Electrons at fillings 1/5, 1/3 and 1/2 of graphene's N = 3 Landau level, with bare Coulomb repulsion

Spin-polarized electrons on the infinite plane are confined to graphene's N = 3 Landau level, with ν particles per flux quantum. Lengths are in magnetic lengths ℓ, and energies in e²/ℓ. The pair potential is v(r) = 1/r, with transform v̂(k) = 2π/k. The level's form factor is F = 1 − (5/4)x + (1/4)x² − (1/96)x³, with x = k². We bound ε, the least interaction energy per particle less the uniform mean field, in this projected model.

Bounds are rounded outwards: lower ones and their terms down, and upper ones (the trial states' energies) up. Gaps and percentages come from the printed numbers.

The guiding centres Rⱼ have a structure factor s = ⟨|Σⱼ exp(ik·Rⱼ)|²⟩/N ≥ 0, averaged over angles and without the mean density's peak. Write x = k² and [f] = ∫s f exp(−x/2) dx. A particle has on average aₘ = 2ν − 2(−1)ᵐ + [Lₘ] ≥ 0 partners of relative angular momentum m, with Laguerre's Lₘ(x). The statistics make aₘ = 0 for even m. With U = (1 − (5/4)x + (1/4)x² − (1/96)x³)²/(2√x), ε = ε₀ + [U]/2, where ε₀ = −½∫U exp(−x/2) dx = −0.31517, rounded down. Since s ≥ 0, any W ≤ U has [W] ≤ [U]. A certificate is a W whose moment the constraints bound from below. Interval arithmetic proves each inequality for all x > 0.

Those are the pair constraints. For three-fermion operators O, ⟨O†O + OO†⟩ ≥ 0 gives matrix conditions on the same unknowns. T2 is for a pair with odd m and a hole with angular momentum j about it, up to some m + j. Its diagonal is aₘ/4 + [ψ] ≥ 1, where ψ = 2(i!/(i + l)!) xˡ Lᵢ⁽ˡ⁾(x)² exp(−x/2), i = min(m, j) and l = |m − j|. T1 is for three particles, up to some total angular momentum, and starts with 3a₁ + a₃ ≥ 16 − 16/(3ν).

ν = 1/5.
W = 0.0727L₀ + 0.0275L₂ + 0.0198L₃ + 0.0387L₄ + 0.0366L₅ + 0.0198L₆ + 0.0044L₇ = 0.2195 − 0.6018x + 1.0745x²/2 − 1.0906x³/6 + 0.6727x⁴/24 − 0.2478x⁵/120 + 0.0506x⁶/720 − 0.0044x⁷/5040 ≤ U

x | 0.5 | 1.1 | 2 | 4.3 | 7 | 10.1 | 15
U | 0.1345 | 0.0036 | 0.1203 | 0.0813 | 0.1624 | 1.556 | 1.443
W | 0.0319 | 0.0035 | 0.0975 | 0.0812 | 0.1269 | 1.552 | 0.8233

So [W] = 0.1958 − 0.439ν + 0.0198a₃ + 0.0366a₅ + 0.0044a₇, and ε ≥ −0.31517 + 0.05400 = −0.26117.

ν = 1/3. Use T2 for m = 3 and j = 2, with ψ = (2/3)x(3 − 3x + (1/2)x²)² exp(−x/2). The optimum with pair constraints alone violates it, with a₃/4 + [ψ] = 0.846.
W = 0.05189L₀ + 0.01763L₂ + 0.0181375L₃ + 0.03038L₄ + 0.02493L₅ + 0.01223L₆ + 0.00123L₇ + 0.02615ψ = 0.1564275 − 0.4178325x + 0.7129025x²/2 − 0.6766075x³/6 + 0.38153x⁴/24 − 0.12414x⁵/120 + 0.02084x⁶/720 − 0.00123x⁷/5040 + 0.02615ψ ≤ U

x | 0.5 | 1 | 2 | 5 | 8.8 | 15
U | 0.1345 | 0.0001 | 0.1203 | 0.0204 | 0.8619 | 1.443
W | 0.0414 | −0.0002 | 0.0803 | 0.0204 | 0.8617 | 1.432

So [W] = 0.161815 − 0.312855ν + 0.0116a₃ + 0.02493a₅ + 0.00123a₇ + 0.02615(a₃/4 + [ψ] − 1), and ε ≥ −0.31517 + 0.02876 = −0.28641.

ν = 1/2. Use T2 for m = 5 and j = 1, with ψ = (1/60)x⁴(5 − x)² exp(−x/2). The optimum with pair constraints alone violates it, with a₅/4 + [ψ] = 0.637.
W = 0.0043L₀ + 0.0014L₂ + 0.0072L₄ + 0.0088L₅ + 0.0049L₆ + 0.0001L₇ + 0.0352ψ = 0.0267 − 0.1057x + 0.2082x²/2 − 0.2183x³/6 + 0.1282x⁴/24 − 0.0403x⁵/120 + 0.0056x⁶/720 − 0.0001x⁷/5040 + 0.0352ψ ≤ U

x | 0.5 | 1 | 2 | 4 | 7.4 | 10 | 16.3
U | 0.1345 | 0.0001 | 0.1203 | 0.1111 | 0.2731 | 1.503 | 0.4640
W | −0.0038 | −0.0006 | 0.0469 | 0.0164 | 0.2709 | 1.397 | 0.3839

So [W] = 0.053 − 0.0534ν + 0.0001a₇ + 0.0352(a₅/4 + [ψ] − 1), and ε ≥ −0.31517 + 0.01315 = −0.30202.

Upper bounds come from Hartree–Fock states. Uniform occupation gives νε₀, and each density wave adds its direct energy less its exchange.

State | ν = 1/5 | ν = 1/3 | ν = 1/2
uniform occupation | −0.0630 | −0.1050 | −0.1575
stripes | −0.2137 (period 6.5) | −0.2453 (period 6.6) | −0.2673 (period 6.8)
triangular Wigner crystal | −0.2230 | −0.2135 | −0.2452
triangular crystal of 2-particle bubbles | −0.2332 | −0.2473 | −0.2460
triangular crystal of 3-particle bubbles | −0.1919 | −0.2550 | −0.2619
triangular crystal of 4-particle bubbles | −0.1336 | −0.2364 | −0.2649
triangular crystal of 5-particle bubbles | – | −0.2074 | −0.2600

Optimized lower bounds follow, first from the pair constraints up to a given m, and last with one group of them left out.

Constraints | ν = 1/5 | ν = 1/3 | ν = 1/2 | Time
s ≥ 0 alone | −0.3152 | −0.3152 | −0.3152 | –
m ≤ 1 | −0.3152 | −0.3152 | −0.3152 | 0.1 s
m ≤ 3 | −0.3152 | −0.3152 | −0.3152 | 0.2 s
m ≤ 5 | −0.2971 | −0.3057 | −0.3131 | 0.1 s
m ≤ 7 | −0.2611 | −0.2881 | −0.3070 | 0.1 s
m ≤ 11 | −0.2584 | −0.2880 | −0.3054 | 0.1 s
m ≤ 15 | −0.2582 | −0.2880 | −0.3054 | 0.1 s
m ≤ 19 | −0.2581 | −0.2880 | −0.3054 | 0.1 s
pairs and T1 to 15 | −0.2581 | −0.2880 | −0.2893 | 0.2 s
pairs and T2 to 4 | −0.2581 | −0.2850 | −0.3045 | 0.2 s
pairs and T2 to 10 | −0.2575 | −0.2785 | −0.2911 | 0.4 s
pairs and T1 to 15 and T2 to 16 | −0.2568 | −0.2780 | −0.2873 | 1.6 s
m ≤ 19 without the statistics' zeros | −0.2582 | −0.2880 | −0.3062 | –
m ≤ 19 without aₘ ≥ 0 | −0.3135 | −0.3138 | −0.3142 | –

With gaps relative to the best trial state's gain over uniform occupation:
At ν = 1/5, −0.2568 ≤ ε ≤ −0.2332 (14%); T1 and T2 close 5.2% of the gap that pairs leave.
At ν = 1/3, −0.2780 ≤ ε ≤ −0.2550 (15%); T1 and T2 close 30% of the gap that pairs leave.
At ν = 1/2, −0.2873 ≤ ε ≤ −0.2673 (18%); T1 and T2 close 48% of the gap that pairs leave.

The first amplitudes at the relaxations' optima are uncertified, and 0 means under 0.0005.

m | 1 | 3 | 5 | 7
pseudopotential Vₘ | 0.349 | 0.310 | 0.282 | 0.214
ν = 1/5: aₘ with pair constraints | 0.42 | 0 | 0 | 0
with T1 and T2 | 0.38 | 0 | 0 | 0
in the best trial state | 1.00 | 0.004 | 0.04 | 0.20
ν = 1/3: aₘ with pair constraints | 1.61 | 0 | 0 | 0
with T1 and T2 | 1.37 | 0.33 | 0 | 1.67
in the best trial state | 1.51 | 0.60 | 0.45 | 0.94
ν = 1/2: aₘ with pair constraints | 2.26 | 1.12 | 0 | 3.30
with T1 and T2 | 1.96 | 1.28 | 0.90 | 2.83
in the best trial state | 2.13 | 1.36 | 1.42 | 1.74